Lattice gas on the Shastry–Sutherland lattice, with V₁, V₂, V₃ and W

The infinite Shastry–Sutherland lattice has sites (1,−2), (−2,−1), (2,1), (−1,2), repeated with periods (6,0) and (0,6), with metric R² = x² + y². Each site has an occupation n = 0 or 1, and H = Σ V nᵢnⱼ + Σ W nᵢnⱼnₖ, counting each pair once, with couplings labelled by symmetry class. W acts on every image of the triangle (4,−1), (2,1), (−1,2) (2 per site).

class | R² | example | pairs per site
1 | 8 | (4,−1) to (2,1) | 1/2
2 | 10 | (2,1) to (−1,2) | 2
3 | 20 | (−2,−1) to (2,1) | 1

Bound the least energy per site E₀ at each density θ from 0 to 1, for (V₁, V₂, V₃, W) = (3, 2, 1, 1), (8, 4, 1, −1), (8, 6, 1, 1), (20, 2, 3, 1), (20, 11, 11, −5), (−12, 7, 2, 4), (3, 1, −1, 1), (3, 3, −3, 1), (3, 3, 1, −1) and (4, 4, 1, −1).

With spatial averages θ = ⟨n⟩, P = ⟨nᵢnⱼ⟩ and T = ⟨nᵢnⱼnₖ⟩, the energy per site is E = (1/2)V₁P₁ + 2V₂P₂ + V₃P₃ + 2WT. An inequality that holds in every state of a small cluster can be averaged over all the cluster's symmetry images. That makes it a linear constraint on these moments in any configuration, periodic or not. Below, a, b, c, … are the values on a cluster's sites, in order, and brackets give the classes of their pairs. Coexisting domains of two structures attain the chord between their points (θ, E). Kanamori's method proves a chord to be E₀ by writing E minus the chord as a sum of nonnegative terms.

For (3, 2, 1, 1), E = (3/2)P₁ + 4P₂ + P₃ + 2T. A search of periodic cells suggests these structures, with moments (θ, P₁, P₂, P₃, T):
I: the empty lattice; (0, 0, 0, 0, 0); E = 0
II: particles only where x + y ≡ 1 mod 3 (4-site cell); (1/4, 0, 0, 0, 0); E = 0
III: particles only where y ≡ 1, 5 mod 9 (12-site cell); (1/3, 0, 0, 1/6, 0); E = 1/6
IV: particles only where x ≡ 2 mod 3 (4-site cell); (1/2, 0, 1/4, 0, 0); E = 1
V: vacancies only where y ≡ 1, 5 mod 9 (12-site cell); (2/3, 1/3, 1/3, 1/2, 1/6); E = 8/3
VI: vacancies only where x − y ≡ 2 mod 3 (4-site cell); (3/4, 1/2, 1/2, 1/2, 1/4); E = 15/4
VII: the full lattice; (1, 1, 1, 1, 1); E = 17/2

Chord I–II is exact, as E = (3/2)P₁ + 4P₂ + P₃ + 2T ≥ 0.
On the square a (1,−2), b (−2,−1), c (2,1), d (−1,2) [ab, ac, bd, cd in class 2; ad, bc in 3], the integer N = a+b+c+d has ⟨N⟩ = 4θ and ⟨N²⟩ = 4θ + 8P₂ + 4P₃, so (N−1)(N−2) ≥ 0 gives L₁ = 1 − 4θ + 4P₂ + 2P₃ ≥ 0.
Chord II–III is exact, as E − (2θ − 1/2) = (1/2)L₁ + (3/2)P₁ + 2P₂ + 2T ≥ 0.
On the triangle a (2,1), b (−1,2), c (1,4) [bc in 1; ab, ac in 2], (a+b+c−1)(a+b+c−2) ≥ 0 gives L₂ = 1 − 3θ + P₁ + 2P₂ ≥ 0.
Chord III–IV is exact, as E − (5θ − 3/2) = (1/2)L₁ + L₂ + (1/2)P₁ + 2T ≥ 0.
On (4,−1), (2,1) [in class 1], L₃ = ⟨(1−a)(1−b)⟩ = 1 − 2θ + P₁ ≥ 0.
On the sites of L₁, N = a+b+c+d has ⟨N⟩ = 4θ and ⟨N²⟩ = 4θ + 8P₂ + 4P₃, so (N−2)(N−3) ≥ 0 gives L₄ = 3 − 8θ + 4P₂ + 2P₃ ≥ 0.
On a (4,−1), b (2,1), c (−1,2), d (1,4) [ab, cd in class 1; abc, abd in T], L₅ = ⟨abcd + a(1−b)(1−c)(1−d) + (1−a)(1−c)(1−d)⟩ = 1 − 2θ + 2T ≥ 0.
Chord IV–V is exact, as E − (10θ − 4) = L₂ + (1/2)L₃ + (1/2)L₄ + L₅ ≥ 0.
On (2,1), (−1,2) [in class 2], L₆ = ⟨(1−a)(1−b)⟩ = 1 − 2θ + P₂ ≥ 0.
Chord V–VI is exact, as E − (13θ − 6) = (3/2)L₃ + (1/2)L₄ + L₅ + 2L₆ ≥ 0.
On (−2,−1), (2,1) [in class 3], L₇ = ⟨(1−a)(1−b)⟩ = 1 − 2θ + P₃ ≥ 0.
On (4,−1), (2,1), (−1,2) [ab in 1; bc in 2; abc in T], L₈ = ⟨b(1−a)(1−c)⟩ = θ − P₁ − P₂ + T ≥ 0.
Chord VI–VII is exact, as E − (19θ − 21/2) = (7/2)L₃ + 6L₆ + L₇ + 2L₈ ≥ 0.

So at chemical potential μ the ground state has θ = 1/4 for 0 < μ < 2, θ = 1/3 for 2 < μ < 5, θ = 1/2 for 5 < μ < 10, θ = 2/3 for 10 < μ < 13 and θ = 3/4 for 13 < μ < 19. A linear program at fixed θ also bounds E₀, starting from the range that the one-site moment leaves each term alone (Fréchet's inequalities). The table gives its bound at the θ of II, III, IV, V and VI as larger clusters are admitted, and the worst gap there, relative to the 7/8 by which IV beats a random arrangement with the same θ, which has E = 15/8.

θ | 1/4 | 1/3 | 1/2 | 2/3 | 3/4 | gap
each term alone (Fréchet) | 0 | 0 | 0 | 13/6 | 15/4 | 114%
plus L on ≤ 3 sites | 0 | 0 | 3/4 | 13/6 | 15/4 | 57%
plus L on ≤ 4 sites | 0 | 1/6 | 1 | 8/3 | 15/4 | 0

For (8, 4, 1, −1), E = 4P₁ + 8P₂ + P₃ − 2T. The candidates are:
I: θ = 0, E = 0
II: θ = 1/4, E = 0
III: θ = 1/3, E = 1/6
IV: θ = 1/2, E = 2
V: θ = 2/3, E = 25/6
VIII: vacancies only where y ≡ 1, 8 mod 12 (8-site cell); (3/4, 1/2, 1/2, 1/2, 3/8); E = 23/4
VII: θ = 1, E = 11

On (4,−1), (2,1), (−1,2) [bc in class 2; abc in T], L₉ = ⟨bc(1−a)⟩ = P₂ − T ≥ 0.
Chord I–II is exact, as E = 2L₉ + 4P₁ + 6P₂ + P₃ ≥ 0.
Chord II–III is exact, as E − (2θ − 1/2) = (1/2)L₁ + 2L₉ + 4P₁ + 4P₂ ≥ 0.
On a (4,−1), b (2,1), c (−1,2), d (1,4) [ab, cd in 1; bc, bd in 2; abc, abd in T], L₁₀ = ⟨a(1−c)(1−d) + bcd(1−a) + (1−a)(1−b)(1−c)(1−d)⟩ = 1 − 3θ + 2P₁ + 2P₂ − 2T ≥ 0.
Chord III–IV is exact, as E − (11θ − 7/2) = (1/2)L₁ + 2L₂ + L₁₀ ≥ 0.
Chord IV–V is exact, as E − (13θ − 9/2) = 2L₂ + (1/2)L₄ + L₁₀ ≥ 0.
Chord V–VIII is exact, as E − (19θ − 17/2) = 2L₃ + (1/2)L₄ + 4L₆ + L₁₀ ≥ 0.
Chord VIII–VII is exact, as E − (21θ − 10) = 2L₃ + 6L₆ + L₇ + L₁₀ ≥ 0.
So θ = 1/4 for 0 < μ < 2, θ = 1/3 for 2 < μ < 11, θ = 1/2 for 11 < μ < 13, θ = 2/3 for 13 < μ < 19 and θ = 3/4 for 19 < μ < 21. At θ = 1/3 the linear program's bound, with Fréchet's inequalities always kept, drops from 1/6 to 0 without L₁. No other single L matters there.

For (8, 6, 1, 1), E = 4P₁ + 12P₂ + P₃ + 2T. The candidates are:
I: θ = 0, E = 0
II: θ = 1/4, E = 0
III: θ = 1/3, E = 1/6
IX: particles only where x ≡ 1 mod 2 (4-site cell); (1/2, 1/2, 0, 1/2, 0); E = 5/2
V: θ = 2/3, E = 37/6
VI: θ = 3/4, E = 9
VII: θ = 1, E = 19

Chord I–II is exact, as E = 4P₁ + 12P₂ + P₃ + 2T ≥ 0.
Chord II–III is exact, as E − (2θ − 1/2) = (1/2)L₁ + 4P₁ + 10P₂ + 2T ≥ 0.
Chord III–IX is exact, as E − (14θ − 9/2) = (1/2)L₁ + 4L₂ + 2P₂ + 2T ≥ 0.
Chord IX–V is exact, as E − (22θ − 17/2) = 4L₂ + (1/2)L₄ + L₅ + 2L₆ ≥ 0.
Chord V–VI is exact, as E − (34θ − 33/2) = 4L₃ + (1/2)L₄ + L₅ + 10L₆ ≥ 0.
Chord VI–VII is exact, as E − (40θ − 21) = 6L₃ + 14L₆ + L₇ + 2L₈ ≥ 0.
So θ = 1/4 for 0 < μ < 2, θ = 1/3 for 2 < μ < 14, θ = 1/2 for 14 < μ < 22, θ = 2/3 for 22 < μ < 34 and θ = 3/4 for 34 < μ < 40. At θ = 1/2 the linear program's bound drops from 5/2 to 3/2 without L₂. No other single L matters there.

For (20, 2, 3, 1), E = 10P₁ + 4P₂ + 3P₃ + 2T. The candidates are:
I: θ = 0, E = 0
II: θ = 1/4, E = 0
IV: θ = 1/2, E = 1
VI: θ = 3/4, E = 9
VII: θ = 1, E = 19

Chord I–II is exact, as E = 10P₁ + 4P₂ + 3P₃ + 2T ≥ 0.
Chord II–IV is exact, as E − (4θ − 1) = L₁ + 10P₁ + P₃ + 2T ≥ 0.
Chord IV–VI is exact, as E − (32θ − 15) = 10L₃ + L₄ + L₅ + L₇ ≥ 0.
Chord VI–VII is exact, as E − (40θ − 21) = 12L₃ + 6L₆ + 3L₇ + 2L₈ ≥ 0.
So θ = 1/4 for 0 < μ < 4, θ = 1/2 for 4 < μ < 32 and θ = 3/4 for 32 < μ < 40.

For (20, 11, 11, −5), E = 10P₁ + 22P₂ + 11P₃ − 10T. The candidates are:
I: θ = 0, E = 0
II: θ = 1/4, E = 0
IV: θ = 1/2, E = 11/2
VIII: θ = 3/4, E = 71/4
VII: θ = 1, E = 33

Chord I–II is exact, as E = 10L₉ + 10P₁ + 12P₂ + 11P₃ ≥ 0.
On (4,−1), (2,1), (−1,2) [ab in class 1; abc in T], L₁₁ = ⟨ab(1−c)⟩ = P₁ − T ≥ 0.
Chord II–IV is exact, as E − (22θ − 11/2) = (11/2)L₁ + 10L₁₁ ≥ 0.
Chord IV–VIII is exact, as E − (49θ − 19) = 3L₄ + 5L₇ + 5L₁₀ ≥ 0.
Chord VIII–VII is exact, as E − (61θ − 28) = 12L₆ + 11L₇ + 5L₁₀ ≥ 0.
So θ = 1/4 for 0 < μ < 22, θ = 1/2 for 22 < μ < 49 and θ = 3/4 for 49 < μ < 61.

For (−12, 7, 2, 4), E = −6P₁ + 14P₂ + 2P₃ + 8T. The candidates are:
I: θ = 0, E = 0
X: particles only where x + y ≡ 1, 5 mod 12 (8-site cell); (1/4, 1/4, 0, 0, 0); E = −3/2
IX: θ = 1/2, E = −2
VI: θ = 3/4, E = 7
VII: θ = 1, E = 18

Chord I–X is exact, as E + 6θ = 6L₈ + 20P₂ + 2P₃ + 2T ≥ 0.
Chord X–IX is exact, as E − (−2θ − 1) = L₁ + 6L₈ + 16P₂ + 2T ≥ 0.
Chord IX–VI is exact, as E − (36θ − 20) = L₄ + L₅ + 16L₆ + 6L₈ ≥ 0.
Chord VI–VII is exact, as E − (44θ − 26) = 2L₃ + 22L₆ + 2L₇ + 8L₈ ≥ 0.
So θ = 1/4 for −6 < μ < −2, θ = 1/2 for −2 < μ < 36 and θ = 3/4 for 36 < μ < 44.

For (3, 1, −1, 1), E = (3/2)P₁ + 2P₂ − P₃ + 2T. The candidates are:
I: θ = 0, E = 0
XI: particles only where x + y ≡ 1, 11 mod 12 (8-site cell); (1/4, 0, 0, 1/4, 0); E = −1/4
XII: particles only where 3x − y ≡ 1, 11 mod 12 (8-site cell); (1/2, 0, 1/4, 1/2, 0); E = 0
XIII: vacancies only where x − y ≡ 1, 11 mod 12 (8-site cell); (3/4, 1/2, 1/2, 3/4, 1/4); E = 3/2
VII: θ = 1, E = 9/2

On the sites of L₇, L₁₂ = ⟨b(1−a)⟩ = θ − P₃ ≥ 0.
Chord I–XI is exact, as E + θ = L₁₂ + (3/2)P₁ + 2P₂ + 2T ≥ 0.
On a (1,−2), b (−4,1), c (2,1), d (−1,2), e (1,4) [de in 1; ac, bd, cd, ce in 2; ad in 3; ab, be in a further class 5, with R² = 34; ae, bc in a further class 6, with R² = 36], N = b+c+2d+e−a has ⟨N⟩ = 4θ and ⟨N²⟩ = 8θ + 4P₁ + 8P₂ − 4P₃, so (N−1)(N−2) ≥ 0 gives L₁₃ = 1 − 2θ + 2P₁ + 4P₂ − 2P₃ ≥ 0.
Chord XI–XII is exact, as E − (θ − 1/2) = (1/2)L₁₃ + (1/2)P₁ + 2T ≥ 0.
On a (1,−2), b (4,−1), c (2,1), d (−1,2) [bc in 1; ab, cd in 2; ad in 3; bcd in T], L₁₄ = ⟨(1−b)(1−c)(1−d) + ab(1−d) + d(1−a)(1−b)⟩ = 1 − 2θ + P₁ + 2P₂ − P₃ − T ≥ 0.
Chord XII–XIII is exact, as E − (6θ − 3) = (1/2)L₃ + (3/2)L₅ + L₁₄ ≥ 0.
Chord XIII–VII is exact, as E − (12θ − 15/2) = (7/2)L₃ + 4L₆ + 2L₈ + L₁₂ ≥ 0.
So θ = 1/4 for −1 < μ < 1, θ = 1/2 for 1 < μ < 6 and θ = 3/4 for 6 < μ < 12.

For (3, 3, −3, 1), E = (3/2)P₁ + 6P₂ − 3P₃ + 2T. The candidates are:
I: θ = 0, E = 0
XI: θ = 1/4, E = −3/4
IX: θ = 1/2, E = −3/4
XIII: θ = 3/4, E = 2
VII: θ = 1, E = 13/2

Chord I–XI is exact, as E + 3θ = 3L₁₂ + (3/2)P₁ + 6P₂ + 2T ≥ 0.
Chord XI–IX is exact, as E + 3/4 = (3/2)L₁₂ + (3/4)L₁₃ + 3P₂ + 2T ≥ 0.
Chord IX–XIII is exact, as E − (11θ − 25/4) = (7/4)L₅ + 3L₆ + (3/2)L₁₂ + (3/2)L₁₄ ≥ 0.
Chord XIII–VII is exact, as E − (18θ − 23/2) = (7/2)L₃ + 8L₆ + 2L₈ + 3L₁₂ ≥ 0.
So θ = 1/4 for −3 < μ < 0, θ = 1/2 for 0 < μ < 11 and θ = 3/4 for 11 < μ < 18.

For (3, 3, 1, −1), E = (3/2)P₁ + 6P₂ + P₃ − 2T. The candidates are:
I: θ = 0, E = 0
II: θ = 1/4, E = 0
III: θ = 1/3, E = 1/6
XIV: particles only where y ≡ 1, 5, 8, 10 mod 12 (8-site cell); (1/2, 1/4, 1/8, 1/4, 1/8); E = 9/8
XV: vacancies only where x − y ≡ 0, 1, 8 mod 9 (12-site cell); (2/3, 1/2, 1/3, 1/2, 1/3); E = 31/12
XVI: vacancies only at (−1,−4), (4,−1), (2,1), (7,4), with periods (12,0), (0,12) (16-site cell); (3/4, 5/8, 1/2, 1/2, 1/2); E = 55/16
VII: θ = 1, E = 13/2

Chord I–II is exact, as E = 2L₉ + (3/2)P₁ + 4P₂ + P₃ ≥ 0.
Chord II–III is exact, as E − (2θ − 1/2) = (1/2)L₁ + 2L₉ + (3/2)P₁ + 2P₂ ≥ 0.
Chord III–XIV is exact, as E − ((23/4)θ − 7/4) = (1/2)L₁ + L₂ + (3/2)L₉ + (1/4)L₁₀ ≥ 0.
On a (1,−2), b (−2,−1), c (2,1), d (−1,2), e (1,4), add these lines, whose means follow the arrows:
  −(b + e) − 2(a + c + d) → −8θ
  de → P₁
  ab + ac + bd + cd + ce → 5P₂
  ad → P₃
  −bde → −T
Over 2⁵ states the least sum is −3, so L₁₅ = 3 − 8θ + P₁ + 5P₂ + P₃ − T ≥ 0.
Chord XIV–XV is exact, as E − ((35/4)θ − 13/4) = (1/2)L₉ + (1/4)L₁₀ + L₁₅ ≥ 0.
Chord XV–XVI is exact, as E − ((41/4)θ − 17/4) = (1/2)L₄ + 2L₆ + (1/2)L₉ + (3/4)L₁₀ ≥ 0.
Chord XVI–VII is exact, as E − ((49/4)θ − 23/4) = 4L₆ + L₇ + (1/2)L₉ + (3/4)L₁₀ ≥ 0.
So θ = 1/4 for 0 < μ < 2, θ = 1/3 for 2 < μ < 23/4, θ = 1/2 for 23/4 < μ < 35/4, θ = 2/3 for 35/4 < μ < 41/4 and θ = 3/4 for 41/4 < μ < 49/4. At θ = 1/2 the linear program's bound drops from 9/8 to 1 without L₉ and 13/12 without L₁₀. No other single L matters there.

For (4, 4, 1, −1), E = 2P₁ + 8P₂ + P₃ − 2T. The candidates are:
I: θ = 0, E = 0
II: θ = 1/4, E = 0
III: θ = 1/3, E = 1/6
IX: θ = 1/2, E = 3/2
V: θ = 2/3, E = 7/2
VIII: θ = 3/4, E = 19/4
VII: θ = 1, E = 9

Chord I–II is exact, as E = 2L₉ + 2P₁ + 6P₂ + P₃ ≥ 0.
Chord II–III is exact, as E − (2θ − 1/2) = (1/2)L₁ + 2L₉ + 2P₁ + 4P₂ ≥ 0.
Chord III–IX is exact, as E − (8θ − 5/2) = (1/2)L₁ + 2L₂ + 2L₉ ≥ 0.
On a (1,−2), b (−2,−1), c (−4,1), d (2,1), e (−1,2), f (1,4), add:
  −(a + b + c + f) − 2(d + e) → −8θ
  bc + ef → 2P₁
  ab + ad + be + ce + de + df → 6P₂
  −(abc + bef) → −2T
Over 2⁶ states the least sum is −3, so L₁₆ = 3 − 8θ + 2P₁ + 6P₂ − 2T ≥ 0.
Chord IX–V is exact, as E − (12θ − 9/2) = (1/2)L₄ + L₁₆ ≥ 0.
Chord V–VIII is exact, as E − (15θ − 13/2) = (1/2)L₄ + 4L₆ + L₁₀ ≥ 0.
Chord VIII–VII is exact, as E − (17θ − 8) = 6L₆ + L₇ + L₁₀ ≥ 0.
So θ = 1/4 for 0 < μ < 2, θ = 1/3 for 2 < μ < 8, θ = 1/2 for 8 < μ < 12, θ = 2/3 for 12 < μ < 15 and θ = 3/4 for 15 < μ < 17.

The searches whose results were kept took 0.5 s.